Density-matrix conditions for a seven-site cluster with 14 bonds in the Hubbard model

The seven sites have one orbital each, and the 14 bonds are 1–2–…–7, 1–3, 1–4, 1–5, 1–7, 2–4, 2–5, 2–7 and 3–7. The Hamiltonian is H = −Σ tᵢⱼhᵢⱼ + U Σ nᵢ↑nᵢ↓, where hᵢⱼ = Σσ (c†ᵢσ cⱼσ + h.c.) hops along a bond. The hopping tᵢⱼ is 0.5 on 3–4, and 1 on the other bonds, with U = 12.

We bound E₀, the lowest energy of this finite lattice model with five electrons and any spin, by minimizing ⟨H⟩ under conditions that every two-electron density matrix obeys. The dual solutions are verified in interval arithmetic.

Bounds are rounded outwards (lower ones down, upper ones up). Gaps, gains and their percentages come from the printed numbers, and those marked ≤ are rounded up.

The one-electron levels are −4.087, −0.781, −0.710, 1, 1.096, 1.281 and 2.201, so five free electrons leave an open shell, with one in the orbital at −0.710. The best determinant found gives E₀ ≤ −5.007 and a Lanczos vector of spin 1/2 over 735 determinants gives E₀ ≤ −6.688, a correlation energy of 1.681.

Averaged over spin rotations and the four permutations of the sites that preserve H, the one- and two-electron density matrices have 245 distinct entries, which fix ⟨H⟩ and are tied by ⟨Σnᵢ⟩ = 5 and ⟨c†c(Σnᵢ − 5)⟩ = 0. Condition D asks for ⟨A†A⟩ ≥ 0 for every combination A of products cc, which gives blocks of 28 singlet and 21 triplet pairs. Alone, it lets all 10 electron pairs take the ground state of two electrons with the one-body terms divided by 4. That energy is at least −1.7136 for a singlet and −1.2169 for a triplet, so E₀ ≥ 10×(−1.7136) = −17.1360. This puts 4.42 electrons in one orbital.

Q does the same for c†c†, and G for c†c less a constant, with 49 charge and 49 spin operators. T1 and T2 ask for ⟨A†A + AA†⟩ ≥ 0 with A made of ccc or of c†cc, in which three-electron terms cancel; T2 has 343 spin-½ and 147 spin-3/2 operators. Symmetry splits the blocks further.

conditions | largest block | seconds | E₀ ≥ | gap/correlation energy
DQ | 14 | 0.09 | −8.612 | 114%
DG | 21 | 0.2 | −7.526 | 50%
DQG | 21 | 0.2 | −7.484 | 47%
DQG + T1 | 40 | 0.3 | −7.266 | 34%
DQG + T2 terms within a bond | 34 | 0.2 | −7.444 | 45%
DQG + T2 terms on any two sites | 55 | 0.2 | −7.324 | 38%
DQG + T1 + T2 | 124 | 1.7 | −6.952 | 16%
DQG at Sᶻ = ½, without the spin average | 41 | 0.6 | −7.300 | 36%

The optima found violate the missing conditions by these lowest eigenvalues, for A with a unit vector of coefficients over distinct products of spin orbitals.

optimum | Q (singlet, triplet) | G (charge, spin) | T1 (spin ½, 3/2) | T2 (spin ½, 3/2)
D | −1.3, −1.3 | −0.90, −6.6 | −1.4, −1.4 | −6.6, −6.6
DQ | imposed | −0.17, −0.25 | −0.11, −0.060 | −0.30, −0.35
DG | −0.052, ≥ 0 | imposed | −0.082, −0.014 | −0.11, −0.053
DQG | imposed | imposed | −0.065, −0.013 | −0.077, −0.055
DQG + T1 | imposed | imposed | imposed | −0.040, −0.039

A most violated T2 operator at the DQG optimum has 4%, 48% and 48% of its weight on one, two and three sites. Of the 0.532 that T1 and T2 gain together, T1 alone brings 41% and T2 within bonds 8%. Taking one block out of DQG lowers its unrounded bound by 4.009 for D's singlets, 0.549 for G's spin block, 0.066 for G's charge block, 0.042 for Q's singlets and 0.022 for D's triplets, and by under 0.001 for Q's triplets. Some of the uncertified optimal moments compare with the symmetry-averaged trial state's as follows.

moment | DQ | DQG | all five | trial state
⟨n₁⟩ | 0.594 | 0.567 | 0.567 | 0.532
⟨n₃⟩ | 0.726 | 0.743 | 0.746 | 0.758
⟨n₅⟩ | 0.758 | 0.760 | 0.752 | 0.757
⟨n₆⟩ | 0.845 | 0.859 | 0.871 | 0.904
⟨n₁↑n₁↓⟩ | 0.001 | 0.008 | 0.011 | 0.014
⟨n₃↑n₃↓⟩ | 0.003 | 0.008 | 0.011 | 0.015
⟨n₅↑n₅↓⟩ | 0.005 | 0.010 | 0.014 | 0.018
⟨n₆↑n₆↓⟩ | 0.003 | 0.004 | 0.004 | 0.003
⟨h₁₂⟩ | 0.948 | 0.871 | 0.846 | 0.891
⟨h₁₃⟩ | 0.712 | 0.661 | 0.624 | 0.634
⟨h₁₅⟩ | 0.509 | 0.501 | 0.523 | 0.530
⟨h₃₄⟩ | −0.027 | −0.029 | −0.037 | −0.206
⟨h₃₇⟩ | 0.877 | 0.752 | 0.752 | 0.837
⟨S₁·S₂⟩ | −0.276 | −0.158 | −0.156 | −0.158
⟨S₁·S₃⟩ | −0.167 | −0.108 | −0.091 | −0.076
⟨S₁·S₅⟩ | −0.082 | −0.053 | −0.050 | −0.032
⟨S₃·S₄⟩ | −0.015 | −0.006 | −0.019 | −0.024
natural occupation 2 | 1.444 | 1.345 | 1.359 | 1.504
natural occupation 3 | 1.169 | 1.115 | 1.046 | 1.002
natural occupation 4 | 0.175 | 0.274 | 0.340 | 0.326

As the electron number N varies, the first three rungs give these lower bounds.

N | best determinant | trial spin | E₀ ≤ | DQ | DG | DQG | last gap/correlation energy
2 | −6.27218 | 0 | −7.25977 | −7.25978 | −7.25978 | −7.25978 | ≤0.01%
3 | −6.402 | 1/2 | −7.629 | −8.301 | −7.782 | −7.774 | 12%
4 | −6.195 | 1 | −7.685 | −8.848 | −8.073 | −8.029 | 23%
5 | −5.007 | 1/2 | −6.688 | −8.612 | −7.526 | −7.484 | 47%
6 | −3.328 | 1 | −4.445 | −7.475 | −5.941 | −5.897 | 130%
7 | −1.610 | 1/2 | −2.000 | −4.216 | −2.816 | −2.705 | 181%